Sum-rule bounds on the Van Vleck susceptibility of PH₂⁺

PH₂⁺ lies in the yz plane, with z pointing from P along the bisector of its two equal bonds. It has P–H = 1.44 Å and ∠HPH = 92°. Ĥ is the Coulomb Hamiltonian of 6 electrons (10 more are frozen) in 6 orbitals: 4a₁² 2b₂² 5a₁² of Hartree–Fock (RHF) in aug-cc-pVDZ, and the 3 virtual combinations spanning their coupled response to a magnetic field along x. Its rounded integrals define a finite-basis problem, not the continuum one. Energies are in Eh, with totals counted from E(RHF) = −341.531 Eh. The Fock levels are 4a₁ −1.134 (71% on P), 2b₂ −0.820 (53% on H), 5a₁ −0.727 (82% on P), v₁ −0.091, v₂ 0.100 and v₃ 0.757. Percentages are uncertified weights of orbitals on sets of like atoms and, below, of vectors in excitations i → a of the RHF determinant (only the largest are listed).

ψ is the lowest of 92 ¹A₁ states (in C₂v). An excited state n, at ω above it, has strength s = |⟨n|L_x|ψ⟩|², with the electrons' angular momentum taken about the centre of nuclear charge. Bound ξ_xx = ½Σs/ω in atomic units, from the sums m_k = Σsωᵏ, which are expectation values in ψ, and a sharp floor under ω. Bounds are rounded outwards. Widths are taken from the printed bounds; other table entries, intermediate steps and diagnostics use unrounded values.

L_x takes ψ into 83 excited ¹B₂ states, as 54% 2b₂ → v₂, 16% 5a₁ → v₁ and 14% 5a₁ → v₃. The lowest (93% 5a₁ → v₁) has ω ≥ Δ = 0.386. Both ψ and Δ come from an untimed diagonalization, and are then verified. The sums are m₀ = 3.06873, m₁ = 2.28660, m₂ = 2.13965 and m₃ = 2.43313. Putting every ω at Δ gives Unsöld's ξ_xx ≤ ½m₀/Δ = 1.5344/0.386 ≈ 3.98. The mean is a₁ = m₁/m₀ = 0.74513, so by convexity ξ_xx ≥ 1.5344/0.74513 ≈ 2.05. With the variance b₁² = m₂/m₀ − a₁² ≈ 0.14202, the worst case is a 2×2 matrix with elements a₁, b₁ and a* that has one level at Δ. That needs a* = 0.386 + 0.14202/(0.74513 − 0.386) ≈ 0.7815, so ξ_xx ≤ 1.5344/(0.74513 − 0.14202/0.7815) ≈ 2.73. From m₃ the true element is a₂ ≈ 1.179, and 1.5344/(0.74513 − 0.14202/1.179) ≈ 2.45 is a lower bound again. In general the sums through m_2k fix k Lanczos steps, and ξ_xx = ½m₀/(a₁ − b₁²/(a₂ − b₂²/…)). As the derivatives of 1/ω alternate in sign, this is too low when cut off after a_k (Gauss), and too high when closed by the a* that puts a pole at Δ (Radau):
k | a_k | b_k | a* | ξ_xx ≥ | ≤ | width/middle
1 | 0.7451 | 0.3769 | 0.7815 | 2.05 | 2.73 | 28%
2 | 1.179 | 0.4417 | 0.8763 | 2.45 | 2.58 | 5.2%
3 | 1.463 | 0.8215 | 1.536 | 2.517 | 2.551 | 1.3%
4 | 2.028 | 0.8837 | 1.974 | 2.5400 | 2.5480 | 0.31%
5 | 2.431 | 0.8643 | 2.019 | 2.5460 | 2.5476 | 0.063%
6 | 2.643 | 1.023 | 2.061 | 2.54712 | 2.54744 | 0.013%

The 6 steps take 0.6 ms. At k = 2, Gauss puts the rounded strengths 2.300 at 0.527 and 0.768 at 1.397, and Radau 1.160 at 0.386, 1.533 at 0.805 and 0.375 at 1.610. The uncertified spectrum's main lines are 0.974 at 0.387 (93% 5a₁ → v₁), 1.26 at 0.664 (88% 2b₂ → v₂) and 0.217 at 1.493 (54% 4a₁ → v₃). Radau's pole at Δ gives 58% of its bound, and the real level 49% of ξ_xx. The upper side has 21% of the unrounded slack.

For comparison, coupled Hartree–Fock with all electrons and all of aug-cc-pVDZ gives ξ_xx = 2.69 (uncertified). Adding the diamagnetic term −¼⟨Σ(y² + z²)⟩ = −7.58055 of all electrons to the last row puts the magnetizability along x, in this space and about this origin, in [−5.034, −5.033].